Beyond T2 with three-electron density matrices: H₂CN⁻, (8e, 8o)

The model geometry is planar C2v, with these bond lengths in Å: C–N 1.23; each C–H 1.18. Angle: H1–C–H2 105°. H is the Coulomb Hamiltonian of 8 electrons in the 8 natural orbitals of a ¹A₁ CASSCF/cc-pVDZ solution, with 4 inner orbitals (3 a₁, 1 b₂) kept full. This finite model is defined by its integrals in double precision, and its lower bounds say nothing about the continuum.

Orbitals (C2v labels; main atomic weights):
1 (a₁): σ(C–N); N 2p 53%, C 2s 31%
2 (a₁): σ(C–H); H 1s 43%, C 2p 36%
3 (b₂): σ(C–H); H 1s 53%, C 2p 44%
4 (b₁): π(C–N); C 2p 56%, N 2p 44%
5 (b₁): π*(C–N); N 2p 55%, C 2p 44%
6 (a₁): σ*(C–H); H 1s 48%, C 2s 40%
7 (b₂): σ*(C–H); C 2p 42%, H 1s 33%, non-valence 15%
8 (a₁): σ*(C–N); C 2p 38%, N 2p 24%, N 2s 18%

The determinant Φ with occupations |22220000⟩ lies at −93.3729 hartree. E is H's lowest singlet eigenvalue, in millihartree (mEh) from there, and −E will be called the correlation energy. How much of the gap that the two-electron conditions leave do the four three-electron conditions close, and which of them matter?

Energy bounds are rounded outwards (lower ones down, upper ones up). The gaps and percentages that follow come from the printed numbers, except the last sentence's shares, which are rounded to add up to 100%.

⟨H⟩ is linear in the one- and two-electron density matrices (the moments), so its minimum under conditions that every state obeys is a lower bound, here certified in interval arithmetic. The minimizing moments are called the optimum. With annihilators a, occupations n = a†a and their total N, ⟨B†B⟩ ≥ 0 for any linear combination B of monomials aa (D), a†a† (Q) or a†a (G). For aaa (T1) or a†aa (T2), the three-electron terms cancel in ⟨B†B + BB†⟩ ≥ 0. The moments are spin-invariant, and obey the sum rules ⟨X(N − 8)⟩ = ⟨XS_z⟩ = 0 for X = 1 or a†a.

Full CI (492 ¹A₁ functions) gives a state Ψ with the leading weights |22220000⟩ 0.939, |22202000⟩ 0.023, |21120110⟩ 0.0071, |12211001⟩ 0.0049, |20220200⟩ 0.0032, |22020020⟩ 0.0031. Ψ proves E ≤ −102.8333 and is numerically exact, so a lower bound's gap to that is its own slack. With two-electron moments alone:
conditions | E ≥ | gap | gap over −E | seconds
DQG | −116.78 | 13.9467 | 14% | 0.2
DQG+T1 | −106.57 | 3.7367 | 3.6% | 0.4
DQG+T1+T2 | −103.187 | 0.3537 | 0.34% | 2.3

T1 and T2 each ask only that a sum of two squares be positive. With three-electron moments as further unknowns, each square can be held positive alone: ⟨B†B⟩ ≥ 0 for B of type aaa (D3) and a†a†a† (Q3), which add up to T1, and a†aa (E3) and a†a†a (F3), which add up to T2. The sum rules, now also with X = a†a†aa, tie the 56 electron triples to the 28 pairs. The unknowns grow from 352 to 4,488, and the new conditions are matrices of these sizes, by spatial symmetry.
operators | a₁ | a₂ | b₁ | b₂
D3, Q3, spin 1/2 | 52 | 32 | 42 | 42
D3, Q3, spin 3/2 | 12 | 16 | 14 | 14
E3, F3, spin 1/2 | 160 | 96 | 128 | 128
E3, F3, spin 3/2 | 64 | 48 | 56 | 56

Each line below adds some of them to DQG+T1+T2. An eigenvalue is the least value of a condition's mean square over B with coefficients of norm 1, and the last column has those below −10⁻⁵ of the conditions left out, at the optimum found. That optimum is uncertified. Its three-electron moments do not enter ⟨H⟩ and need not be unique, so one violated inequality can sometimes be mended at no cost, even where the whole condition cannot.
added | E ≥ | gap over −E | share of the DQG+T1+T2 gap closed | seconds | eigenvalues
D3 and Q3 | −103.186 | 0.34% | 0.3% | 64 | E3 −0.0024, F3 −0.0024
E3 | −102.9516 | 0.12% | 67% | 69 | Q3 −0.00054, F3 −0.00079
F3 | −102.9559 | 0.12% | 65% | 85 | D3 −0.00071, E3 −0.0012
E3 and F3 | −102.8664 | 0.032% | 91% | 79 | –
all four | −102.8657 | 0.032% | 91% | 79 | –

With D3 and Q3, the optimum violates F3, for example on orbitals 1 [σ(C–N)], 4 [π(C–N)] and 8 [σ*(C–N)]. For B = a†₁↑a†₄↑a₈↓, B†B = (1−n₁↑)(1−n₄↑)n₈↓ = n₈↓ − n₁↑n₈↓ − n₄↑n₈↓ + n₁↑n₄↑n₈↓ has the mean 0.00020 in Ψ, but −0.00009 in that optimum. T2 lets this pass, because the optimum's ⟨BB†⟩ is about 0.96, which makes up for it. Imposing this inequality alone gains next to nothing.

With E3, the optimum violates F3, for example on orbitals 2, 3 [σ(C–H)] and 7 [σ*(C–H)]. Take B₁ = a†₂↑a†₇↑a₇↓ and B₂ = a†₂↑a†₃↑a₃↓.
rounded mean of | Ψ | optimum
B₁†B₁ = (1−n₂↑)(1−n₇↑)n₇↓ = n₇↓ − n₂↑n₇↓ − n₇↑n₇↓ + n₂↑n₇↑n₇↓ | 0.00269 | 0.00269
B₂†B₂ = (1−n₂↑)(1−n₃↑)n₃↓ | 0.00042 | 0.00029
B₁†B₂ = (1−n₂↑)a†₃↑a†₇↓a₇↑a₃↓ | −0.00103 | −0.00103
In the last column the cross term's size exceeds the Cauchy–Schwarz limit √(0.00269×0.00029) = 0.00088. For B = B₁ + 3B₂, ⟨B†B⟩ = 0.00269 + 9×0.00029 − 6×0.00103 = −0.00088, against 0.00029 in Ψ. T2 lets this pass, because the optimum's ⟨BB†⟩ is about 0.011, which makes up for it. Imposing this 2×2 block alone gives E ≥ −102.9511, closing 0.4% of the gap of that rung.

With F3, the optimum violates E3, for example on orbitals 5 [π*(C–N)], 6, 7 [σ*(C–H)] and 8 [σ*(C–N)]. Take B₁ = a†₅↓a₇↑a₆↑, B₂ = a†₇↓a₆↑a₅↑ and B₃ = a†₅↓a₈↑a₇↑.
rounded mean of | Ψ | optimum
B₁†B₁ = (1−n₅↓)n₆↑n₇↑ = n₆↑n₇↑ − n₅↓n₆↑n₇↑ | 0.00046 | 0.00048
B₂†B₂ = n₅↑n₆↑(1−n₇↓) | 0.00048 | 0.00040
B₃†B₃ = (1−n₅↓)n₇↑n₈↑ | 0.00017 | 0.00014
B₁†B₂ = n₆↑a†₇↑a†₇↓a₅↓a₅↑ | 0.00002 | 0.00024
B₁†B₃ = −(1−n₅↓)n₇↑a†₆↑a₈↑ | 0.00012 | 0.00021
B₂†B₃ = a†₅↑a†₆↑a₇↓a†₅↓a₈↑a₇↑ = −a†₅↑a†₅↓a†₆↑a₈↑a₇↓a₇↑ | 0.00000 | −0.00017
For B = B₁ − B₂ − B₃, the last column gives ⟨B†B⟩ = 0.00048 + 0.00040 + 0.00014 − 2×0.00024 − 2×0.00021 − 2×0.00017 = −0.00022, against 0.00083 in Ψ. T2 lets this pass, because the optimum's ⟨BB†⟩ is about 0.056, which makes up for it. Imposing this 3×3 block alone gains next to nothing.

The optima can be compared with Ψ. In this selection, n with no arrow counts both spins, and S is an orbital's spin.
rounded mean of | Ψ | all four | DQG+T1+T2 | DQG
n₁ | 1.983 | 1.983 | 1.983 | 1.978
n₂ | 1.977 | 1.976 | 1.976 | 1.973
n₃ | 1.976 | 1.976 | 1.976 | 1.973
n₄ | 1.938 | 1.938 | 1.938 | 1.929
n₅ | 0.062 | 0.062 | 0.063 | 0.072
n₆ | 0.028 | 0.028 | 0.028 | 0.031
n₇ | 0.019 | 0.019 | 0.020 | 0.025
n₈ | 0.016 | 0.016 | 0.017 | 0.020
a†₅↑a†₅↓a₄↓a₄↑ | −0.151 | −0.151 | −0.151 | −0.158
a†₆↑a†₆↓a₂↓a₂↑ | −0.058 | −0.058 | −0.058 | −0.058
a†₇↑a†₇↓a₃↓a₃↑ | −0.057 | −0.057 | −0.058 | −0.066
S₄·S₅ | −0.006 | −0.006 | −0.006 | −0.005
S₆·S₇ | −0.005 | −0.005 | −0.005 | −0.004

So −102.8657 ≤ E ≤ −102.8333. The three-electron conditions divide the gap by about 0.3537/0.0324 = 11, for 34 times the run time. What is left is the sum of the certificate's squares in Ψ. In the one found, before rounding, F3 holds 49%, E3 holds 47% and the others 4%.